Rotating before bounding: the Majorana–Hubbard model on a tree of eight sites

The γᵢ are Hermitian, with γᵢγⱼ + γⱼγᵢ = 2δᵢⱼ, and act on 16 states, of both fermion parities. A string is a Hermitian product such as iγ₁γ₂, and squares to 1. Enclose the lowest eigenvalue E₀ of
  (a) H = 2iγ₁γ₂ + 2iγ₂γ₃ − 2iγ₂γ₄ + iγ₄γ₅ + iγ₄γ₆ + 2iγ₅γ₇ + 2iγ₆γ₈ + γ₁γ₂γ₄γ₅
  (b) H = 3iγ₁γ₂ + 3iγ₂γ₃ + iγ₂γ₄ + 3iγ₄γ₅ + 3iγ₄γ₆ + iγ₅γ₇ + iγ₆γ₈ + 2γ₂γ₄γ₆γ₈

Bounds, including intermediate ones, are rounded outwards (lower ones down, upper ones up). Percentages come from the rounded numbers as printed.

(a) A sum Σ aP of mutually anticommuting strings squares to Σ a², so it is at least −√(Σ a²). Splitting the terms into such groups,
  2iγ₁γ₂ + 2iγ₂γ₃ − 2iγ₂γ₄ ≥ −√(4 + 4 + 4) = −2√3
  γ₁γ₂γ₄γ₅ + 2iγ₅γ₇ ≥ −√(1 + 4) = −√5
  iγ₄γ₆ + 2iγ₆γ₈ ≥ −√(1 + 4) = −√5
  iγ₄γ₅ ≥ −1
and E₀ ≥ −1 − 2√3 − 2√5 ≥ −8.9363.

A unitary U = exp(iθG/2) keeps the spectrum but changes this bound, so G and θ can be chosen to improve it. A string P that anticommutes with G becomes U†PU = cP + i·sPG, where c = cos θ and s = sin θ. G = iγ₄γ₇ with c = 0.96, s = 0.28 sends
  −2iγ₂γ₄ → −(48i/25)γ₂γ₄ + (14i/25)γ₂γ₇, iγ₄γ₅ → (24i/25)γ₄γ₅ + (7i/25)γ₅γ₇, iγ₄γ₆ → (24i/25)γ₄γ₆ + (7i/25)γ₆γ₇, 2iγ₅γ₇ → (48i/25)γ₅γ₇ − (14i/25)γ₄γ₅, γ₁γ₂γ₄γ₅ → 0.96γ₁γ₂γ₄γ₅ + 0.28γ₁γ₂γ₅γ₇
and gives H′ = 2iγ₁γ₂ + 2iγ₂γ₃ − (48i/25)γ₂γ₄ + (14i/25)γ₂γ₇ + (2i/5)γ₄γ₅ + (11i/5)γ₅γ₇ + (24i/25)γ₄γ₆ + (7i/25)γ₆γ₇ + 2iγ₆γ₈ + 0.96γ₁γ₂γ₄γ₅ + 0.28γ₁γ₂γ₅γ₇.

Grouping again,
  2iγ₁γ₂ + 2iγ₂γ₃ − (48i/25)γ₂γ₄ + (14i/25)γ₂γ₇ ≥ −3.465
  (2i/5)γ₄γ₅ + 0.28γ₁γ₂γ₅γ₇ ≥ −0.489
  0.96γ₁γ₂γ₄γ₅ + (11i/5)γ₅γ₇ ≥ −2.401
  (24i/25)γ₄γ₆ + (7i/25)γ₆γ₇ + 2iγ₆γ₈ ≥ −2.237
so E₀ ≥ −8.592.

For an upper bound, use the original H and start from the uniform mixture with iγ₁γ₂ = iγ₅γ₇ = iγ₆γ₈ = −1. Apply U in turn for
  G = iγ₁γ₄, c₁ = 21/29, s₁ = 20/29
  G = γ₁γ₂γ₄γ₇, c₂ = 21/29, s₂ = 20/29
  G = iγ₁γ₃, c₃ = 4/5, s₃ = −3/5
  G = iγ₄γ₈, c₄ = 40/41, s₄ = 9/41
Only products of the fixed strings have nonzero means in the starting state, so ⟨iγ₁γ₂⟩ = −c₁c₃ = −84/145, ⟨iγ₂γ₃⟩ = c₁s₃ = −63/145, ⟨iγ₂γ₄⟩ = s₁c₄ = 800/1189, ⟨iγ₄γ₅⟩ = −c₁s₂c₄ = −16800/34481, ⟨iγ₄γ₆⟩ = −s₄ = −9/41, ⟨iγ₅γ₇⟩ = −c₂ = −21/29, ⟨iγ₆γ₈⟩ = −c₄ = −40/41, ⟨γ₁γ₂γ₄γ₅⟩ = −s₂c₃c₄ = −640/1189. This gives ⟨H⟩ = 2·(−84/145) + 2·(−63/145) − 2·(800/1189) − 16800/34481 − 9/41 + 2·(−21/29) + 2·(−40/41) − 640/1189 ≤ −8.0177.

Hence −8.592 ≤ E₀ ≤ −8.0177, a gap of 7.2% of the trial energy's depth below the spectrum's mean (at 0). Numerically (uncertified) E₀ ≈ −8.2279, so the lower bound has 63% of the slack.

(b) Grouping the terms,
  3iγ₁γ₂ + 3iγ₂γ₃ + 2γ₂γ₄γ₆γ₈ ≥ −√(9 + 9 + 4) = −√22
  iγ₂γ₄ + 3iγ₄γ₅ + 3iγ₄γ₆ ≥ −√(1 + 9 + 9) = −√19
  iγ₅γ₇ + iγ₆γ₈ ≥ −2 (term by term)
and E₀ ≥ −2 − √19 − √22 ≥ −11.0494.

G = iγ₄γ₈ with c = 0.96, s = −0.28 sends
  iγ₂γ₄ → (24i/25)γ₂γ₄ + (7i/25)γ₂γ₈, 3iγ₄γ₅ → (72i/25)γ₄γ₅ − (21i/25)γ₅γ₈, 3iγ₄γ₆ → (72i/25)γ₄γ₆ − (21i/25)γ₆γ₈, iγ₆γ₈ → (24i/25)γ₆γ₈ + (7i/25)γ₄γ₆
and gives H′ = 3iγ₁γ₂ + 3iγ₂γ₃ + (24i/25)γ₂γ₄ + (7i/25)γ₂γ₈ + (72i/25)γ₄γ₅ − (21i/25)γ₅γ₈ + (79i/25)γ₄γ₆ + (3i/25)γ₆γ₈ + iγ₅γ₇ + 2γ₂γ₄γ₆γ₈.

Grouping again,
  3iγ₁γ₂ + 3iγ₂γ₃ + 2γ₂γ₄γ₆γ₈ ≥ −4.691
  (24i/25)γ₂γ₄ + (72i/25)γ₄γ₅ + (79i/25)γ₄γ₆ ≥ −4.382
  iγ₅γ₇ − (21i/25)γ₅γ₈ ≥ −1.306
  (7i/25)γ₂γ₈ + (3i/25)γ₆γ₈ ≥ −0.305
so E₀ ≥ −10.684.

For an upper bound, use the original H and start from the uniform mixture with iγ₂γ₃ = iγ₄γ₅ = iγ₆γ₈ = −1. Apply U in turn for
  G = iγ₁γ₃, c₁ = 21/29, s₁ = 20/29
  G = iγ₄γ₈, c₂ = 4/5, s₂ = 3/5
  G = iγ₂γ₅, c₃ = 12/13, s₃ = 5/13
Then ⟨iγ₁γ₂⟩ = −s₁c₃ = −240/377, ⟨iγ₂γ₃⟩ = −c₁c₃ = −252/377, ⟨iγ₂γ₄⟩ = −c₂s₃ = −4/13, ⟨iγ₄γ₅⟩ = −c₂c₃ = −48/65, ⟨iγ₄γ₆⟩ = −s₂ = −3/5, ⟨iγ₅γ₇⟩ = 0, ⟨iγ₆γ₈⟩ = −c₂ = −4/5, ⟨γ₂γ₄γ₆γ₈⟩ = −s₃ = −5/13. This gives ⟨H⟩ = 3·(−240/377) + 3·(−252/377) − 4/13 + 3·(−48/65) + 3·(−3/5) − 4/5 + 2·(−5/13) ≤ −9.8074.

Hence −10.684 ≤ E₀ ≤ −9.8074, a gap of 8.9% of the trial energy's depth below the spectrum's mean (at 0). Numerically E₀ ≈ −10.1729, so the lower bound has 58% of the slack.